Ground state of 23 particles with the Yukawa repulsion exp(−2r)/r on a prolate spheroid

23 identical classical particles lie on the spheroid ρ² + (z/1.5)² = 1 (ρ is the distance from the z axis). Each of the 253 pairs adds v = exp(−2r)/r, with r the straight-line distance. Enclose the lowest energy E₀ over all configurations.

Bounds are rounded outwards (lower ones down, upper ones up). Gaps come from the printed bounds, and shares of the gap are rounded so that they add up.

The tangent in r² at r = 2.17 gives v ≥ 0.022047 − 0.0034064r² (rounded outwards). All points lie in a ball of squared radius 2.25, so Σ_pairs r² ≤ 1190.25, and E₀ ≥ 1.5. A regular 23-gon at ρ = 1 has the distances 0.272, 0.54, 0.797, 1.039, 1.262, 1.462, 1.634, 1.776, 1.885, 1.958, 1.995. Unrounded, they give v = 2.13, 0.630, 0.255, 0.120, 0.0635, 0.0368, 0.0233, 0.0162, 0.0122, 0.0102, 0.00927, so E₀ ≤ 76.1.

The best of 600 numerical descents (point group C2v), with its particles grouped by place on the meridian, and with distances and energies from the unrounded positions:
particles | ρ | z | azimuths φ (°) | nearest r | Σv within
3 | 0.39 to 0.52 | 1.28 to 1.38 | 90 208 329 | 0.8 | 0.693
4 | 0.83 to 0.88 | 0.71 to 0.83 | 32 149 266 329 | 0.84 to 0.85 | 0.492
2 | 0.951 | 0.464 | 96 202 | 0.875 | 0.032
5 | 1 | 0 | 0 52 149 247 299 | 0.85 to 0.87 | 0.665
2 | 0.951 | −0.464 | 96 202 | 0.875 | 0.032
4 | 0.83 to 0.88 | −0.83 to −0.71 | 32 149 266 329 | 0.84 to 0.85 | 0.492
3 | 0.39 to 0.52 | −1.38 to −1.28 | 90 208 329 | 0.8 | 0.693
Pairs between rows add 12.070. The total, verified and rounded up, gives E₀ ≤ 15.17.

Let K(x, x′) = Σ_m K_m(s, s′) cos m(φ − φ′), s being the place on the meridian. If each K_m is a positive semidefinite form in a few functions of s, then Σ_ij K, with i = j included, is a sum of squares. Subtracting it and sharing the one-body terms among the pairs gives E₀ ≥ 253 min [v − 2K(x, x′) + W(x) + W(x′)] with W = −K(x, x)/22. With functions adapted to the trial configuration above, a semidefinite program picks K at sampled positions, and the minimum is then bounded rigorously on small cells that cover all positions. Its dual, the relaxed optimum, is a pair distribution that no configuration need have. The table gives its (uncertified) particle count and mean z in zones cut midway between the rows above. Gaps are relative to 23a|v′(a)| = 13.2, with a = 0.854 the median nearest distance.
functions for m = 0, 1, … | relaxed optimum | lower bound | gap | seconds
5 3 1 | 0.83 at 1.43, 10.44 at 0.71, 0.2 at 0.5, 0.03 at ≈0, 0.26 at −0.52, 10.37 at −0.7, 0.87 at −1.43 | 9.33 | 44% | 8.1
7 5 3 2 | 4.16 at 1.22, 1.26 at 0.79, 5.64 at 0.39, 1.05 at −0.05, 5.6 at −0.4, 1.14 at −0.8, 4.15 at −1.22 | 13.17 | 15% | 7.8
9 7 6 4 3 2 | 3.51 at 1.25, 3.29 at 0.73, 2.56 at 0.49, 4.15 at 0.01, 3 at −0.48, 3.2 at −0.77, 3.29 at −1.26 | 14.89 | 2.1% | 10
12 10 9 8 7 5 4 3 1 | 3.01 at 1.28, 3.87 at 0.81, 2.51 at 0.41, 4.01 at 0.01, 2.62 at −0.39, 3.89 at −0.8, 3.09 at −1.28 | 15.04 | 0.98% | 14
13 12 12 11 9 8 7 5 4 3 1 | 2.93 at 1.29, 3.67 at 0.83, 2.82 at 0.42, 4.13 at ≈0, 2.96 at −0.42, 3.52 at −0.84, 2.97 at −1.29 | 15.05 | 0.91% | 17

A harmonic costs nothing on a thin ring where its own sum vanishes. On the trial's largest row, the unrounded angles give Σ_ij cos m(φ − φ′) = 0.96, 0.0005, 3.37, 2.72, 2.51, 5.85, 17.73, 1.44, 1.15, 2.8 for m = 1 to 10. Of the best kernel's gap of 0.12 (with shares from unrounded values), 30% is the trial's Σ_ij K, led by m = 2 (13%) and m = 5 (7%). Passing from sampled positions to whole cells loses 26%, and the rest is pairs above the minimum.

The number n of particles with |z| < 1.5 cos(3π/8) ≈ 0.574 is 9 in the trial and 9.71 in the best kernel's relaxed optimum. Adding up the table's zones by their means would give 9.91, but the cut runs through a zone. Once n is fixed, pairs with two, one or no particles there can have separate minima. For n = 9 a new kernel gives 36 × 0.05947 + 126 × 0.05947 + 91 × 0.05949 ≥ 15.04. One more kernel is made for n = 0 to 8 together and one for n = 10 to 23 together (29 s in all), and each n takes the best bound from any kernel, the earlier ones included. That is 15.05 for every n. No value of n is ruled out. In all, 15.05 ≤ E₀ ≤ 15.17, a gap of 0.91% against the tangent's 104%.